Building the Kantorovich potential of four electrons on 7 sites of a honeycomb lattice

A finite lattice model has four electrons, at most two per site. Along two unit vectors at 60°, the sites are A (3,0), B (1,1), C (3,1), D (4,1), E (1,2), F (2,2), G (0,3):

     A
  B   C D
   E F
  G

The gate-screened pair energy 200(1/r − 1/√(r² + 36)) is rounded to w = 167, 83, 68, 45, 37, 29 at squared distances r² = 1, 3, 4, 7, 9, 12. A pair on one site has w = 500. The mean occupations are ρ = A 0.4, B 0.7, C 0.3, D 0.3, E 1.1, F 0.6, G 0.6. A plan is a mixture of configurations (lists of occupied sites) with these means, and V is the least mean repulsion of any plan. No quantum state with these occupations has less.

The pair energies are
    A   B   C   D   E   F   G
A 500  83 167  83  68  83  37
B     500  68  37 167  83  83
C         500 167  83 167  45
D             500  45  83  29
E                 500 167 167
F                     500  83
G                         500

Given any potential u on the sites, call a configuration's repulsion minus its sum of u its net energy. If c is the lowest of the 161 net energies, averaging gives V ≥ c + Σ u_i ρ_i. Start from the Hartree potential Σ_j w_ij ρ_j, rounded: u = A 480, B 698, C 533, D 376, E 933, F 700, G 629. The lowest is BEFG, with c = 750 − 698 − 933 − 700 − 629 = −2210, so V ≥ −2210 + 2777 = 567.

If every lowest configuration has at most k electrons in a set S, but ρ(S) > k, raising u on S by δ gains δ(ρ(S) − k), until a fuller configuration ties. Each step scans many sets for an S with a large gain. It lists the configurations that are lowest, then one that ties with them soonest and its present net energy.
1. S = ADE has ρ = 1.8 but gets 1 from BEFG. ABEF has 2 there, at 651 − 480 − 698 − 933 − 700 = −2160, so δ = 50. Now u = (530, 698, 533, 426, 983, 700, 629), c = −2260, V ≥ 607.
2. S = CDE has ρ = 1.7 but gets 1 from ABEF, BEFG. BCEG has 2 there, at 613 − 698 − 533 − 983 − 629 = −2230, so δ = 30. Now u = (530, 698, 563, 456, 1013, 700, 629), c = −2290, V ≥ 628.
3. S = ADEG has ρ = 2.4 but gets 2 from ABEF, BCEG, BEFG. BDEG has 3 there, at 528 − 698 − 456 − 1013 − 629 = −2268, so δ = 22. Now u = (552, 698, 563, 478, 1035, 700, 651), c = −2334, V ≥ 636.8.
4. S = E has ρ = 1.1 but gets 1 from ABEF, BCEG, BDEG, BEFG. ADEE has 2 there, at 809 − 552 − 478 − 1035 − 1035 = −2291, so δ = 43. Now u = (552, 698, 563, 478, 1078, 700, 651), c = −2377, V ≥ 641.1.
5. S = CDF has ρ = 1.2 but gets 1 from ABEF, ADEE, BCEG, BDEG, BEFG. BDEF has 2 there, at 582 − 698 − 478 − 1078 − 700 = −2372, so δ = 5. Now u = (552, 698, 568, 483, 1078, 705, 651), c = −2382, V ≥ 642.1.
6. S = ACDFG has ρ = 2.2 but gets 2 from ABEF, ADEE, BCEG, BDEF, BDEG, BEFG. AEFG has 3 there, at 605 − 552 − 1078 − 705 − 651 = −2381, so δ = 1. Now u = (553, 698, 569, 484, 1078, 706, 652), c = −2384, V ≥ 642.3.

The lowest configurations can now be mixed into ρ, and such a plan attains the bound:
probability | configuration | repulsion | sum of u
0.3 | BCEG | 68 + 167 + 83 + 83 + 45 + 167 = 613 | 2997
0.2 | AEFG | 68 + 83 + 37 + 167 + 167 + 83 = 605 | 2989
0.2 | BDEF | 37 + 167 + 83 + 45 + 83 + 167 = 582 | 2966
0.1 | ABEF | 83 + 68 + 83 + 167 + 83 + 167 = 651 | 3035
0.1 | ADEE | 83 + 68 + 68 + 45 + 45 + 500 = 809 | 3193
0.1 | BEFG | 167 + 83 + 83 + 167 + 167 + 83 = 750 | 3134
Hence V = 0.3·613 + 0.2·605 + 0.2·582 + 0.1·651 + 0.1·809 + 0.1·750 = 642.3, which is 745.93 below the mean field, ½Σ_ij w_ij ρ_i ρ_j = 1388.23. Relative to that 745.93, the gap was 10% initially, 4.7% after step 1, 0.74% after step 3 and 0.027% after step 5.

Other starting points would have given:
trial potential | u, rounded | lowest | V ≥ | gap
zero | 0, 0, 0, 0, 0, 0, 0 | ABDG | 352 | 39%
the Fermi–Amaldi potential, 3/4 of Σ_j w_ij ρ_j | 360, 524, 400, 282, 700, 525, 471 | BCEG | 601 | 5.5%
the potential of ρ less the one unit of charge nearest the site (its own first) | 205, 298, 266, 143, 433, 333, 262 | ABFG, BCEG | 600.6 | 5.6%